Weighted clusters for the spin-1/2 Heisenberg model in a field on the honeycomb lattice, h = 1

Spins 1/2 sit on the infinite honeycomb lattice. Its 2D cell has two sites (A1, A2), and A2(−1,0) is A2 shifted by (−1,0) cells. Each cell's three bonds are equivalent, with J = 1: A1–A2, A1–A2(−1,0), A1–A2(0,−1).
H = Σ J Sᵢ·Sⱼ − h Σ Sᶻᵢ counts each bond once, with h = 1 and ħ = 1. Bound the ground-state energy per site, e.

Bounds are rounded outwards (lower ones down, upper ones up), and a tiny safety margin can shift even round values. Unless stated otherwise, gaps and percentages come from the printed numbers.

Let c be the mean of ⟨S·S⟩ over the bonds and m that of ⟨Sᶻ⟩ over the sites. Then e = 1.5 c − m. Let each bond take the field (1/3)|J| from each end. One bond splits by its total Sᶻ, with levels −0.75, 0.25, −1/12, 7/12. Term by term, e ≥ −(3/2) × 0.75 = −1.1250.

Any state bounds e from above. These repeat a unit along the given cell vectors, perhaps with commuting or disjoint gates on top, so that interval arithmetic can evaluate them on the infinite lattice.
optimized unit | repeated by | e ≤
two unentangled spins | (1,0) (0,1) | −0.4583
two spins with 3 commuting gates exp(−iθSᶻSᶻ), one a bond, in local axes | (1,0) (0,1) | −0.5727
one 16-site cluster | (3,−2) (1,2) | −0.5669
one 16-site cluster joined by four 4-site gates | (3,−2) (1,2) | −0.5924

For Anderson's cluster bound, spread one cell's total couplings, 3 for c and −2 for m, over the matching terms in a cluster, to make an operator W. Averaged over its symmetry copies, ⟨W⟩ = 2e in the ground state, so e ≥ λ/2 for its lowest eigenvalue λ. The weights can be tuned, and other terms added with weights that cancel over equivalent places, since neither changes that average. These are six of 31 clusters tried with tuned weights, each the best trade-off of bound and simplicity in its size range, except III, picked as a weaker contrast:
I, A1 with its three neighbours: A1, A2, A2(−1,0), A2(0,−1)
II, a bond with its four neighbours: A1, A2, A1(1,0), A1(0,1), A2(−1,0), A2(0,−1)
III, a hexagon: A1, A2, A1(1,0), A2(1,−1), A1(1,−1), A2(0,−1)
IV, A1 with its three neighbours and five further sites: A1, A2, A2(−1,0), A2(0,−1), A1(−1,0), A1(0,−1), A2(−1,−1), A1(1,−1), A1(−1,1)
V, a hexagon with its six neighbours: A1, A2, A1(1,0), A2(1,−1), A1(1,−1), A2(0,−1), A1(0,1), A1(0,−1), A2(1,0), A2(−1,0), A1(2,−1), A2(1,−2)
VI, a bond with its four neighbours and eight further sites: A1, A2, A1(1,0), A1(0,1), A2(−1,0), A2(0,−1), A1(1,−1), A1(−1,1), A2(1,−1), A2(−1,1), A1(−1,0), A1(0,−1), A2(1,0), A2(0,1)

The table has certified lower bounds on e, with the number of free weights in brackets. The gap is from a row's best bound to the best trial state's energy, relative to that energy's magnitude, 0.5924.
cluster | sites | bonds | equal weights | tuned weights | added pair terms | added three-site terms | gap | seconds
I | 4 | 3 | −0.8751 | −0.6836 (1) | none free | none free | 15% | 0.1
II | 6 | 5 | −0.7856 | −0.6625 (2) | −0.6502 (6) | −0.6425 (11) | 8.5% | 0.6
III | 6 | 6 | −0.7007 | none free | none free | none free | 18% | 0.1
IV | 9 | 9 | −0.7097 | −0.6429 (9) | −0.6266 (39) | −0.6243 (163) | 5.4% | 6
V | 12 | 12 | −0.6881 | −0.6278 (2) | −0.6181 (8) | −0.6164 (25) | 4.1% | 6
VI | 14 | 15 | −0.6908 | −0.6242 (7) | −0.6131 (45) | not run | 3.5% | 19
On VI, tuned weights close 68% of the gap from −0.6908 and added pair terms 11%. The 4 sites of I beat the 6 of III by 0.0171.

Number the sites of V from 1 to 12. Each row's terms share its weight evenly.
for | terms | equal weight | mean in a ground state of that W | tuned weight
c | 1–2, 1–6, 2–3, 3–4, 4–5, 5–6 | 1.5 | −0.358 | 2.065
c | 1–10, 2–7, 3–9, 4–11, 5–12, 6–8 | 1.5 | −0.337 | 0.935
m | 1, 2, 3, 4, 5, 6 | −1 | 0.021 | −1.702
m | 7, 8, 9, 10, 11, 12 | −1 | 0.312 | −0.298
Equal weights let m be 0.021 on site 1 but 0.312 on the equivalent site 7. Tuning gives these two terms the weights −0.28 and −0.050, and both means become 0.096 in a mixture of the tuned W's lowest states. For total Sᶻ = −1, 0, 1, 2, 3, W's lowest levels are −1.1590, −1.2327, −1.2554, −1.2553, −1.2286, and no other sector goes below the least of them. With these rounded weights, interval Cholesky factorization proves W ≥ −1.2555, so e ≥ −0.6278.

That optimum still tells apart operators that the lattice makes equivalent. Added terms equalize the sets (a) and (b) in turn, each the best of up to four tried, using two of the six further free weights.
set | added terms | mean just before its turn | weight
(a) | SˣSˣ + SʸSʸ on 1–4, 2–5, 3–6 | −0.134 | 0.26
(a) | SˣSˣ + SʸSʸ on 7–9, 7–10, 8–10, 8–12, 9–11, 11–12 | −0.239 | −0.26
(b) | Sᶻ₁Sᶻ₃, Sᶻ₁Sᶻ₅, Sᶻ₂Sᶻ₄, Sᶻ₃Sᶻ₅, Sᶻ₂Sᶻ₆, Sᶻ₄Sᶻ₆ | 0.033 | 0.14
(b) | Sᶻ₁Sᶻ₇, Sᶻ₂Sᶻ₉, Sᶻ₃Sᶻ₁₁, Sᶻ₄Sᶻ₉, Sᶻ₅Sᶻ₁₁, Sᶻ₆Sᶻ₁₂, Sᶻ₃Sᶻ₇, Sᶻ₁Sᶻ₈, Sᶻ₅Sᶻ₈, Sᶻ₂Sᶻ₁₀, Sᶻ₆Sᶻ₁₀, Sᶻ₄Sᶻ₁₂ | 0.026 | −0.14
The four earlier weights are now 2.03, 0.97, −1.78, −0.22. With this rounding, W ≥ −1.2368, so e ≥ −0.6184, a gain of 0.0094. With unrounded weights, the two steps bring 98% and 2% of the gain. The table's −0.6181 comes from a separate certificate, with all eight free weights tuned to seven decimals.

The best lower bound is the table's entry for VI with added pair terms, whose certificate isn't printed. So −0.6131 ≤ e ≤ −0.5924, which is 0.1341 to 0.1548 below the unentangled state's −0.4583. Diagonalizing 16 sites with periods (3,−2) (1,2) gives an uncertified −0.6063.
uncertified mean | optimum of cluster VI | best trial state | difference × coefficient in e
c | −0.3386 | −0.3203 | 0.0275
m | 0.1051 | 0.1120 | −0.0069
The last column adds up to 0.0206, which differs from cluster VI's gap of 0.0207 owing to rounding.

Retuning cluster V, without added terms, at other values of h gives these bounds, beside its uncertified means:
h | e ≥ | c | m
0.25 | −0.5853 | −0.39 | 0.01
0.5 | −0.5917 | −0.38 | 0.04
0.75 | −0.6065 | −0.37 | 0.08
1.25 | −0.6568 | −0.32 | 0.14
1.5 | −0.6956 | −0.30 | 0.17
2 | −0.7954 | −0.20 | 0.25
Used as a trial state at another h, the original ground state has energy e + (−m)(h − 1), which can't be below that row's bound. Since e ≤ −0.5924, h = 2 gives m ≤ (−0.7954 + 0.5924)/(−1) ≤ 0.203 and h = 0.25 gives m ≥ (−0.5853 + 0.5924)/0.75 ≥ 0.009.